Choosing N-representability conditions beyond P, Q and G: 8 electrons in 7 orbitals of sulfur dioxide

Sulfur dioxide (O₂S, SMILES O=S=O, with its heavy atoms numbered from the left). It lies in the yz plane. Bond lengths in Å: O1–S, S–O3 1.43. We keep 8 electrons in 7 localized RHF/def2-SVP orbitals, and freeze the other 24. Filled in the mean field: 1 = πx(O1–S), 2 = πx(S–O3), 3 = p(O1), 4 = p(O3). Empty: 5 = πx*(O1–S–O3), 6 = outer σ(O1–S–O3), 7 = outer σ′(O1–S–O3). Outer orbitals lie beyond the valence shells.

H = Σ h_pq E_pq + ½ Σ (pq|rs)(E_pq E_rs − δ_qr E_ps), where E_pq = a_p†a_q + b_p†b_q, and a and b annihilate up and down electrons. Our bounds are for this finite model, defined by these rounded integrals, with h_pq = h_qp, (pq|rs) = (qp|rs) = (rs|pq) and all others zero. Repulsion integrals under 10 were replaced by their mean field. All energies are in millihartree.
h11 = −3360, h22 = −3360, h33 = −3432, h44 = −3432, h55 = −2929, h66 = −2120, h77 = −2138, h12 = 37, h15 = −205, h17 = −347, h25 = −205, h27 = 347, h34 = −27, h36 = −313, h46 = −313
(11|11) = 599, (11|22) = 267, (11|33) = 590, (11|44) = 249, (11|55) = 412, (11|66) = 396, (11|77) = 424, (22|22) = 599, (22|33) = 249, (22|44) = 590, (22|55) = 412, (22|66) = 396, (22|77) = 424, (33|33) = 720, (33|44) = 241, (33|55) = 390, (33|66) = 438, (33|77) = 416, (44|44) = 720, (44|55) = 390, (44|66) = 438, (44|77) = 416, (55|55) = 430, (55|66) = 382, (55|77) = 408, (66|66) = 424, (66|77) = 399, (77|77) = 431
(12|12) = 13, (13|13) = 29, (15|15) = 108, (17|17) = 66, (24|24) = 29, (25|25) = 108, (27|27) = 66, (35|35) = 10, (36|36) = 76, (45|45) = 10, (46|46) = 76, (57|57) = 89, (67|67) = 13
(11|12) = −14, (11|15) = 124, (11|17) = 77, (11|25) = −60, (11|27) = −22, (11|36) = 90, (11|57) = 109, (22|12) = −14, (22|15) = −60, (22|17) = 22, (22|25) = 124, (22|27) = −77, (22|46) = 90, (22|57) = −109, (33|12) = −22, (33|15) = 147, (33|17) = 96, (33|25) = −52, (33|27) = −25, (33|36) = 133, (33|57) = 115, (44|12) = −22, (44|15) = −52, (44|17) = 25, (44|25) = 147, (44|27) = −96, (44|46) = 133, (44|57) = −115, (55|17) = 37, (55|27) = −37, (55|36) = 33, (55|46) = 33, (66|12) = −13, (66|15) = 30, (66|17) = 50, (66|25) = 30, (66|27) = −50, (66|36) = 51, (66|46) = 51, (77|12) = −15, (77|15) = 34, (77|17) = 56, (77|25) = 34, (77|27) = −56, (77|36) = 48, (77|46) = 48
(12|15) = −25, (12|17) = −17, (12|25) = −25, (12|27) = 17, (12|36) = −13, (12|46) = −13, (13|35) = 13, (13|67) = 11, (15|17) = 61, (15|25) = −11, (15|36) = 59, (15|57) = 62, (17|27) = −15, (17|36) = 52, (17|57) = 26, (24|45) = 13, (24|67) = −11, (25|27) = −61, (25|46) = 59, (25|57) = −62, (27|46) = −52, (27|57) = 26, (36|57) = 41, (46|57) = −41

How cheaply can we bound the energy E of the lowest singlet to within 0.3? The variational 2-RDM (two-electron reduced density matrix) lower bound, or bootstrap, is a semidefinite program. Its unknowns are the one- and two-body moments (expectation values), and it minimizes ⟨H⟩ under conditions that the true state meets. The moments that it finds, the minimizer, need not be those of any state. They can be taken real, and averaged over spin rotations and the changes of orbitals' signs that leave H unchanged. We start with the sum rules ⟨N⟩ = 8, ⟨E_pq N⟩ = 8⟨E_pq⟩ and ⟨S²⟩ = 0, and with ⟨O†O⟩ ≥ 0 for every O that removes two electrons (the P condition), adds two (Q) or moves one (G). At each step we try further conditions, going on to larger ones, up to a limit, if none gains much. We shortlist them by their results, and from that list keep the cheapest that meets the target, or else the cheapest that gains at least two thirds as much as the best.

For orbital 1, say, n1 = E11, m1 = 2 − n1, S1 is its spin, and z1, s1 and d1 project on zero, single and double occupation. A configuration lists the number of electrons in each orbital. The upper bound comes from a trial state, here the lowest singlet eigenvector, at −15995.582. Its main configurations, with their weights rounded down, are 2222000 93.7%, 2022200 1.7%, 0222200 1.7%, 1122200 0.56%, 2022101 0.31%, 0222101 0.31%. Numbers are computed in floating point unless they are called proved. Proved bounds are rounded outwards. Unproved energies and gains can be off by 1 in their last digit, as we round them so that they add up. Working uses the printed numbers, an expectation value given without working uses the unrounded moments, and a 0 may be a small number rounded.

Step 1. P, Q and G give −16003.148, which leaves a gap of 7.566. We show a few of the moments, rounded, in units of 10⁻⁴. We mostly pick ones that differ a lot from the trial state's, or that a test below depends on.
moment | meaning | trial state | minimizer
d6 | outer σ(O1–S–O3) doubly occupied | 12 | 29
n5 | electrons in πx*(O1–S–O3) | 1000 | 1186
m3n6 | holes in p(O1) times electrons in outer σ(O1–S–O3) | 65 | 136
n6n7 | electrons in outer σ(O1–S–O3) times electrons in outer σ′(O1–S–O3) | 23 | 123
S3·S5 | spin correlation of p(O1) and πx*(O1–S–O3) | 0 | −36
S3·S6 | spin correlation of p(O1) and outer σ(O1–S–O3) | −31 | −34
E71E63 | electrons from πx(O1–S) to outer σ′(O1–S–O3) and from p(O1) to outer σ(O1–S–O3) | −645 | −908
Against the trial state, the minimizer changes the terms of H that move no electrons by +8.19. Among the others, it saves most on moving two electrons from πx(O1–S) and p(O1) to outer σ(O1–S–O3) and outer σ′(O1–S–O3) (−2.74), then two electrons from πx(S–O3) and p(O3) to outer σ(O1–S–O3) and outer σ′(O1–S–O3) (−2.74), then a pair from p(O1) to outer σ(O1–S–O3) (−2.11).
With K = n5 + n6 + n7 electrons excited, ⟨K(K − 1)⟩/⟨K⟩ would be 1 for double excitations alone. It is 1.00 in the trial state and 1.23 in the minimizer, whose excitations come in larger bunches.

To find the numbered tests, we scan thousands of simple inequalities at the minimizer, and pick a few that it breaks, favouring short ones with a large estimated gain. For contrast, we sometimes add one that it meets.

(1) The spin of outer σ(O1–S–O3) can't pair fully with p(O1) and p(O3) at once. They have spin j ≤ 1, and its product with a spin ½ is at least −(j + 1)/2. So S6·(S3 + S4) ≥ −s6.
⟨s6 + S3·S6 + S4·S6⟩ = 49 + (−34) + (−34) = −19, which is impossible. The trial state gives 20.4. Mixing in 19/39.4 ≈ 48% of the trial state would repair it, so alone it can close at most that much of the gap.

(2) X = m3 + m4 + n7 − 2 n6 takes integer values, so X² ≥ X.
⟨X⟩ = ⟨m3 + m4 + n7 − 2 n6⟩ = 117 + 117 + 135 − 2(108) = 153
⟨X²⟩ = ⟨m3 + m4 + 4 n6 + n7 + 2 z3 + 2 z4 + 8 d6 + 2 d7 + 2 m3m4 − 4 m3n6 + 2 m3n7 − 4 m4n6 + 2 m4n7 − 4 n6n7⟩ = 117 + 117 + 4(108) + 135 + 2(17) + 2(17) + 8(29) + 2(36) + 2(110) − 4(136) + 2(54) − 4(136) + 2(54) − 4(123) = 29
⟨½X(X − 1)⟩ = ½(29) − ½(153) = −62, which is impossible. The trial state gives 107. So alone it can close at most 62/169 ≈ 37% of the gap.

Erdahl's T1 condition is ⟨O†O + OO†⟩ ≥ 0 for any sum O of products of three annihilators. The three-body terms cancel. T2 is like T1, but for products of a creator followed by two annihilators. Braces limit O to some orbitals. Three sets in braces give the orbitals for each of O's three factors. Doublet or quartet limits O to that spin.
A condition's cost is its number of Lagrange multipliers: one for an equation or inequality, and r(r + 1)/2 for each spin block with r rows, which makes 3724 for P, Q and G. Its least eigenvalue is that of its matrix at the current minimizer, in the moments' units, with a row for each distinct product of operators. Its gain is the rise in the bound when we add it and solve again.
To search for good orbitals for a type of condition, we estimate the gains of many choices, solve with up to three of the most promising, and list the best. Other candidates may just take the orbitals of a numbered test. In all we solve with 9 conditions, and list 6.
condition | cost | least eigenvalue | gain
(2) alone | 1 | – | 0.447
(1) alone | 1 | – | 0.503
doublet T2 on {7}†{6}{3,4} | 10 | −24 | 0.724
quartet T1 on {2,3,4,5,6} | 55 | −11 | 0.973
(1) for every choice of orbitals | 105 | – | 0.503
T2 on {1,7}†{3,4}{4,6} | 126 | −26 | 0.848
We keep doublet T2 on {7}†{6}{3,4}, and the gap falls to 6.842.

Step 2. The unit is now 10⁻⁵.
moment | meaning | trial state | minimizer
m3n6 | holes in p(O1) times electrons in outer σ(O1–S–O3) | 652 | 1304
n6n7 | electrons in outer σ(O1–S–O3) times electrons in outer σ′(O1–S–O3) | 225 | 1073
S3·S5 | spin correlation of p(O1) and πx*(O1–S–O3) | −1 | −217
S4·S5 | spin correlation of p(O3) and πx*(O1–S–O3) | −1 | −217
E71E63 | electrons from πx(O1–S) to outer σ′(O1–S–O3) and from p(O1) to outer σ(O1–S–O3) | −6453 | −8889
⟨K(K − 1)⟩/⟨K⟩ is 1.26, against 1.00 in the trial state.

(3) An odd number of electrons in p(O1), p(O3) and outer σ(O1–S–O3) leaves a net spin. With Y = m3 + m4 − n6 − 1 and T = S3 + S4 + S6, Y + 2Tz is odd, so its square is at least 1, and averaging over rotations gives 3Y² + 4T² ≥ 3.
⟨Y²⟩ = ⟨1 − m3 − m4 + 3 n6 + 2 z3 + 2 z4 + 2 d6 + 2 m3m4 − 2 m3n6 − 2 m4n6⟩ = 100000 − 960 − 960 + 3(1236) + 2(167) + 2(167) + 2(293) + 2(661) − 2(1304) − 2(1304) = 99148
⟨T²⟩ = ⟨¾ s3 + ¾ s4 + ¾ s6 + 2 S3·S4 + 2 S3·S6 + 2 S4·S6⟩ = ¾(625) + ¾(625) + ¾(650) + 2(132) + 2(−374) + 2(−374) = 193
⟨3Y² + 4T² − 3⟩ = 3(99148) + 4(193) − 300000 = −1784, which is impossible. The trial state gives 0.4.

(4) This tests the amplitude for moving two electrons from πx(O1–S) and outer σ(O1–S–O3) to p(O1) and outer σ′(O1–S–O3) with the T2 operators u = E74a6, v = E76a4 and w = E14a3, writing (u,v) for ⟨u†v + vu†⟩.
(u,u) = ⟨n6 − ½ m4n6 + ½ m4n7 − ½ n6n7 − 2 S4·S7⟩ = 1236 − ½(1304) + ½(550) − ½(1073) − 2(52) = 218.5
(v,v) = ⟨n6 − ½ m4n6 + ½ m4n7 − ½ n6n7 − 2 S6·S7⟩ = 1236 − ½(1304) + ½(550) − ½(1073) − 2(−3) = 328.5
(w,w) = ⟨m1 − ½ m1m3 − ½ m1m4 + ½ m3m4 − 2 S1·S4⟩ = 5883 − ½(567) − ½(399) + ½(661) − 2(−38) = 5806.5
(u,v) = ⟨−½ n6 + ¼ m4n6 − ¼ m4n7 + ¼ n6n7 − S4·S6 + S4·S7 + S6·S7⟩ = −½(1236) + ¼(1304) − ¼(550) + ¼(1073) − (−374) + 52 + (−3) ≈ 262
(u,w) = ⟨−½ E71E36⟩ = −½(1009) = −504.5
(v,w) = ⟨−½ E31E76⟩ = −½(−523) = 261.5
For O = 9u − 7v + w, (O,O) = 81(218.5) + 49(328.5) + 5806.5 − 126(262) + 18(−504.5) − 14(261.5) = −6152.5, which is impossible. The trial state gives 88471. So alone it can close at most 6152.5/94623.5 ≈ 7% of the gap.

We solve with 14 conditions, and list 7.
condition | cost | least eigenvalue | gain
(4) alone | 1 | – | 0.051
(4) with any coefficients | 6 | −48 | 0.052
(3) for every choice of orbitals | 35 | – | 0.330
T2 on {6}†{1,2,5}{1,5,7} | 126 | −116 | 0.835
quartet T1 on {1,2,3,4,6,7} | 210 | −83 | 1.305
doublet T2 on {3,6}†{1,2,5}{1,2,7} | 406 | −190 | 1.692
quartet T2 on {3,4,5,6,7}†{1,5,7}{2,5,7} | 465 | −181 | 1.392
We keep quartet T1 on {1,2,3,4,6,7}, and the gap falls to 5.537.

Step 3. The unit is now 10⁻⁴.
moment | meaning | trial state | minimizer
m3m4 | holes in p(O1) times holes in p(O3) | 0 | 93
n6n7 | electrons in outer σ(O1–S–O3) times electrons in outer σ′(O1–S–O3) | 23 | 118
E43² | a pair from p(O1) to p(O3) | 13 | 30
E63² | a pair from p(O1) to outer σ(O1–S–O3) | −481 | −746
E64² | a pair from p(O3) to outer σ(O1–S–O3) | −481 | −746
⟨K(K − 1)⟩/⟨K⟩ is 1.32, against 1.00 in the trial state.

(5) The spin of πx(O1–S) can couple to outer σ(O1–S–O3) only while that holds one electron, and S1·S6 is −¾ in a singlet and ¼ in a triplet. So S1·S6 ≤ ¼ s6.
⟨¼ s6 − S1·S6⟩ = ¼(66) − 7 = 9.5, so it holds. The trial state gives 20.5.

(6) An orbital that is empty or doubly occupied acts as a spin ½ (Anderson's pseudospin), which adding a pair flips. W = ¼[(n3 − 1)(n4 − 1) + (E34² + E43²)] is a product of the pseudospins of p(O1) and p(O3). It is ¼ or −¾ if neither is singly occupied, and otherwise 0. So W ≤ ¼(1 − s4).
⟨¼(1 − s4) − W⟩ = ⟨¼ m3 + ½ z4 − ¼ m3m4 − ½ E43²⟩ = ¼(88) + ½(16) − ¼(93) − ½(30) = −8.25, which is impossible. The trial state gives 10.5.

(7) This tests the amplitude for moving a pair from p(O1) to p(O3) with the T2 operators u = E34a6, v = E43a6, w = E15a4 and x = E25a3.
(u,u) = ⟨m4 − ½ m3m4 + ½ m3n6 − ½ m4n6 − 2 S3·S4⟩ = 35
(v,v) = ⟨m3 − ½ m3m4 − ½ m3n6 + ½ m4n6 − 2 S3·S4⟩ = 35
(w,w) = ⟨m4 − ½ m1m4 + ½ m1n5 − ½ m4n5 − 2 S1·S5⟩ = 582
(x,x) = ⟨m3 − ½ m2m3 + ½ m2n5 − ½ m3n5 − 2 S2·S5⟩ = 582
(u,v) = ⟨E43²⟩ = 30
(u,w) = ⟨−½ E63E15⟩ = −116
(u,x) = 0
(v,w) = 0
(v,x) = ⟨−½ E64E25⟩ = −116
(w,x) = ⟨−½ E21E43⟩ = −6
For O = 5u − 5v + w − x, (O,O) = 25(35) + 25(35) + 582 + 582 − 50(30) + 10(−116) − 10(0) − 10(0) + 10(−116) − 2(−6) = −894, which is impossible. The trial state gives 1279. So alone it can close at most 894/2173 ≈ 41% of the gap.

T2′ extends T2 by letting each of its two squares add its own single annihilators, on any of the same orbitals, to O. We can ask that a few orbitals have a positive reduced density matrix, with only the electron numbers and spins that the other orbitals can complete. Its higher moments are new unknowns, shared with any other condition on those orbitals. A density matrix has a row for each allowed state. Higher moments are chosen to make the least eigenvalue as large as possible, even where kept conditions share them.
We solve with 23 conditions, and list 12.
condition | cost | least eigenvalue | gain
(5) alone | 1 | – | 0.000
(7) alone | 1 | – | 0.184
(7) with any coefficients | 10 | −18 | 0.184
(6) for every choice of orbitals | 42 | – | 0.094
doublet T2 on {3,4}†{3,4}{3,4,6} | 136 | −14 | 0.126
quartet T1 on {1,2,3,4,5,7} | 210 | −14 | 0.930
quartet T2 on {1,2,5,7} | 300 | −19 | 0.699
quartet T2 on {3,4,6}†{1,4,5,6}{3,4,5,6} | 465 | −16 | 0.535
quartet T1 | 630 | −14 | 1.253
T1 on {1,2,3,5,7} | 875 | −16 | 0.563
density matrix of {1,2,5,7} | 902 | −0.67 | 1.278
T2′ on {5,6,7}†{1,2}{2,5,7} | 1066 | −12 | 0.387
We keep quartet T1 on {1,2,3,4,5,7}, and the gap falls to 4.607.

Step 4.
moment | meaning | trial state | minimizer
n5 | electrons in πx*(O1–S–O3) | 1000 | 1082
m3m4 | holes in p(O1) times holes in p(O3) | 0 | 61
E43² | a pair from p(O1) to p(O3) | 13 | 32
E63² | a pair from p(O1) to outer σ(O1–S–O3) | −481 | −758
E64² | a pair from p(O3) to outer σ(O1–S–O3) | −481 | −758
Against the trial state, the minimizer changes the terms of H that move no electrons by +5.07. Among the others, it saves most on moving a pair from p(O1) to outer σ(O1–S–O3) (−2.10), then a pair from p(O3) to outer σ(O1–S–O3) (−2.10), then two electrons from πx(O1–S) and p(O1) to outer σ(O1–S–O3) and outer σ′(O1–S–O3) (−1.73).
⟨K(K − 1)⟩/⟨K⟩ is 1.27, against 1.00 in the trial state.

(8) This tests the amplitude for moving a pair from p(O1) to p(O3) with the T2 operators u = E34a6, v = E43a6, w = E17a4 and x = E25a3.
(u,u) = ⟨m4 − ½ m3m4 + ½ m3n6 − ½ m4n6 − 2 S3·S4⟩ = 33
(v,v) = ⟨m3 − ½ m3m4 − ½ m3n6 + ½ m4n6 − 2 S3·S4⟩ = 33
(w,w) = ⟨m4 − ½ m1m4 + ½ m1n7 − ½ m4n7 − 2 S1·S7⟩ = 115
(x,x) = ⟨m3 − ½ m2m3 + ½ m2n5 − ½ m3n5 − 2 S2·S5⟩ = 575
(u,v) = ⟨E43²⟩ = 32
(u,w) = ⟨−½ E71E36⟩ = −45
(u,x) = 0
(v,w) = 0
(v,x) = ⟨−½ E64E25⟩ = −109
(w,x) = 0
For O = 6u − 6v + 2w − x, (O,O) = 36(33) + 36(33) + 4(115) + 575 − 72(32) + 24(−45) − 12(0) − 24(0) + 12(−109) − 4(0) = −1281, which is impossible. The trial state gives 1995. So alone it can close at most 1281/3276 ≈ 39% of the gap.

We solve with 23 conditions, and list 12.
condition | cost | least eigenvalue | gain
(8) alone | 1 | – | 0.160
(8) with any coefficients | 10 | −17 | 0.163
doublet T2 on {2,3,4}†{3,4}{5,6} | 300 | −11 | 0.229
density matrices of {1,3,4}, {2,3,4}, {3,4,5} and {3,4,6} | 420 | −0.72 | 0.419
quartet T1 | 630 | −3.9 | 0.323
density matrix of {1,2,5,7} | 902 | −0.62 | 0.996
T2 on {1,2,3,4}†{3,4}{4,5,6} | 1200 | −17 | 0.564
quartet T2 on {1,2,4,5,7} | 1275 | −19 | 0.613
density matrices of {1,2,5,7} and {2,3,4,6} | 1804 | −0.62 | 1.499
quartet T2 on {1,2,3,4,5,6,7}†{1,3,5,7}{2,3,5,7} | 2485 | −19 | 0.835
T1 on {1,2,3,5,6,7} | 2695 | −17 | 0.515
T2′ on {1,2,5,7} | 2928 | −27 | 0.651
We keep the density matrices of {1,2,5,7} and {2,3,4,6}, and the gap falls to 3.108.

Step 5.
moment | meaning | trial state | minimizer
n5 | electrons in πx*(O1–S–O3) | 1000 | 1090
m3m4 | holes in p(O1) times holes in p(O3) | 0 | 48
S3·S4 | spin correlation of p(O1) and p(O3) | 0 | 11
S3·S5 | spin correlation of p(O1) and πx*(O1–S–O3) | 0 | −18
E63² | a pair from p(O1) to outer σ(O1–S–O3) | −481 | −705
⟨K(K − 1)⟩/⟨K⟩ is 1.17, against 1.00 in the trial state.

(9) This tests the amplitude for moving two electrons from p(O1) and πx*(O1–S–O3) to πx(O1–S) and outer σ(O1–S–O3) with the T2 operators u = E34a6, v = E43a6, w = E36a4 and x = E15a4.
(u,u) = ⟨m4 − ½ m3m4 + ½ m3n6 − ½ m4n6 − 2 S3·S4⟩ = 39
(v,v) = ⟨m3 − ½ m3m4 − ½ m3n6 + ½ m4n6 − 2 S3·S4⟩ = 37
(w,w) = ⟨m4 − ½ m3m4 + ½ m3n6 − ½ m4n6 − 2 S3·S6⟩ = 120
(x,x) = ⟨m4 − ½ m1m4 + ½ m1n5 − ½ m4n5 − 2 S1·S5⟩ = 581
(u,v) = ⟨E43²⟩ = 26
(u,w) = ⟨−½ m4 + ¼ m3m4 − ¼ m3n6 + ¼ m4n6 + S3·S4 + S3·S6 − S4·S6⟩ = −18
(u,x) = ⟨−½ E63E15⟩ = −104
(v,w) = ⟨−½ E43²⟩ = −13
(v,x) = 0
(w,x) = ⟨E63E15⟩ = 209
For O = 6u − 4v − 3w + 2x, (O,O) = 36(39) + 16(37) + 9(120) + 4(581) − 48(26) − 36(−18) + 24(−104) + 24(−13) − 16(0) − 12(209) = −516, which is impossible. The trial state gives 1649.

Occupation probabilities are only the diagonal of a density matrix: each pattern of up and down electrons on the orbitals gets a nonnegative probability.
We solve with 20 conditions, and list 12. From a long list like this one we also drop some at random, but never the best of all.
condition | cost | least eigenvalue | gain
(9) with any coefficients | 10 | −8.2 | 0.036
occupation probabilities of {1,2,3} | 36 | 0.27 | 0.000
quartet T2 on {1,3,4,6} | 300 | −0.35 | 0.004
T2 on {1,3,4}†{3,4}{5,6} | 378 | −3.8 | 0.049
density matrices of {1,2,3}, {1,2,4}, {1,2,6} and {1,3,4} | 420 | 0.03 | 0.000
quartet T1 | 630 | −5.9 | 0.333
density matrix of {1,2,5,7} | 902 | 0 | 0.000
quartet T2 on {3,4,6}†{1,3,4,5,6,7}{2,3,4,5,6,7} | 2016 | −14 | 0.811
T2′ on {1,3,4,5,6,7}†{4,6}{1,3,4,5} | 6156 | −13 | 0.524
all of T1 | 6958 | −16 | 0.594
quartet T2 | 10878 | −16 | 0.983
T2′ on {1,3,4,5,6}†{1,3,5,6}{3,4,5,6,7} | 16513 | −22 | 0.996
The last addition has cut the gain of the density matrix of {1,2,5,7} from 0.996 to 0.000. We keep quartet T2 on {3,4,6}†{1,3,4,5,6,7}{2,3,4,5,6,7}, and the gap falls to 2.297.

Step 6.
moment | meaning | trial state | minimizer
d5 | πx*(O1–S–O3) doubly occupied | 421 | 479
n5 | electrons in πx*(O1–S–O3) | 1000 | 1097
m3n5 | holes in p(O1) times electrons in πx*(O1–S–O3) | 37 | 100
E71E63 | electrons from πx(O1–S) to outer σ′(O1–S–O3) and from p(O1) to outer σ(O1–S–O3) | −645 | −795
E72E64 | electrons from πx(S–O3) to outer σ′(O1–S–O3) and from p(O3) to outer σ(O1–S–O3) | 645 | 798
⟨K(K − 1)⟩/⟨K⟩ is 1.15, against 1.00 in the trial state.

We solve with 11 conditions, and list 8.
condition | cost | least eigenvalue | gain
occupation probabilities of {1,2,3} | 36 | 0.32 | 0.000
density matrices of {1,2,3}, {1,2,4}, {1,2,6} and {1,3,4} | 420 | 0.07 | 0.000
quartet T2 on {1,2,5,7}†{1,3,4,5,6,7}{2,3,4,5,6,7} | 3570 | −4.7 | 0.057
doublet T2 on {1,2,3,4}†{3,5,6}{1,2,3,4,5} | 5460 | −5.0 | 0.060
T2 on {1,2,3,4,5}†{4,5,6}{1,3,4,5} | 6085 | −1.1 | 0.002
all of T1 | 6958 | −5.0 | 0.125
T2′ on {1,3,4,5,6}†{1,3,5,6}{3,4,5,6,7} | 16513 | −12 | 0.418
doublet T2 on {1,2,3,4,5,6,7}†{3,4,6}{1,2,3,4,5,6,7} | 26796 | −14 | 1.321
We keep doublet T2 on {1,2,3,4,5,6,7}†{3,4,6}{1,2,3,4,5,6,7}, and the gap falls to 0.976.

Step 7.
moment | meaning | trial state | minimizer
d5 | πx*(O1–S–O3) doubly occupied | 421 | 446
n5 | electrons in πx*(O1–S–O3) | 1000 | 1039
m1m2 | holes in πx(O1–S) times holes in πx(S–O3) | 66 | 87
E71E63 | electrons from πx(O1–S) to outer σ′(O1–S–O3) and from p(O1) to outer σ(O1–S–O3) | −645 | −715
E72E64 | electrons from πx(S–O3) to outer σ′(O1–S–O3) and from p(O3) to outer σ(O1–S–O3) | 645 | 715
Against the trial state, the minimizer changes the terms of H that move no electrons by +1.80. Among the others, it saves most on moving two electrons from πx(O1–S) and p(O1) to outer σ(O1–S–O3) and outer σ′(O1–S–O3) (−0.72), then two electrons from πx(S–O3) and p(O3) to outer σ(O1–S–O3) and outer σ′(O1–S–O3) (−0.72), then a pair from πx(S–O3) to πx*(O1–S–O3) (−0.40).

condition | cost | least eigenvalue | gain
density matrices of {1,2,3}, {1,2,4}, {1,2,6} and {1,3,4} | 420 | 0 | 0.000
quartet T2 on {1,3,4,5,6,7}†{1,3,4,5,6,7}{2,3,4,5,6,7} | 8001 | −1.4 | 0.032
T2 on {1,2,3,4,5,6,7}†{1,2,3,4,7}{1,2,5,6,7} | 50239 | −3.9 | 0.504
We keep T2 on {1,2,3,4,5,6,7}†{1,2,3,4,7}{1,2,5,6,7}, and the gap falls to 0.472.

We stop here, as the conditions have grown too costly.

These seven additions cost 81285, and fall short of the target. Leaving out each addition in turn would lose 0.000, 0.000, 0.000, 0.064, 0.000, 0.694 and 0.504. For comparison, P, Q and G would leave 3.116 with all of T1 at a cost of 6958, or 0.154 with all of T2′ at a cost of 74781.

For the conditions that we kept, the Lagrange multipliers write H as a constant plus terms with nonnegative expectation values (a sum-of-squares certificate, too long to print). Rounding them and the trial state, checking in exact arithmetic and rounding the result outwards proves −15996.055 ≤ E ≤ −15995.582.
Evaluating the certificate in the trial state shows where the remaining gap is, rounded so as to add up: 0.002 in P, 0.089 in Q, 0.057 in G, 0.013 in the density matrices of {1,2,5,7} and {2,3,4,6}, 0.168 in doublet T2 on {1,2,3,4,5,6,7}†{3,4,6}{1,2,3,4,5,6,7} and 0.143 in T2 on {1,2,3,4,5,6,7}†{1,2,3,4,7}{1,2,5,6,7}. The other conditions have under 0.001 each.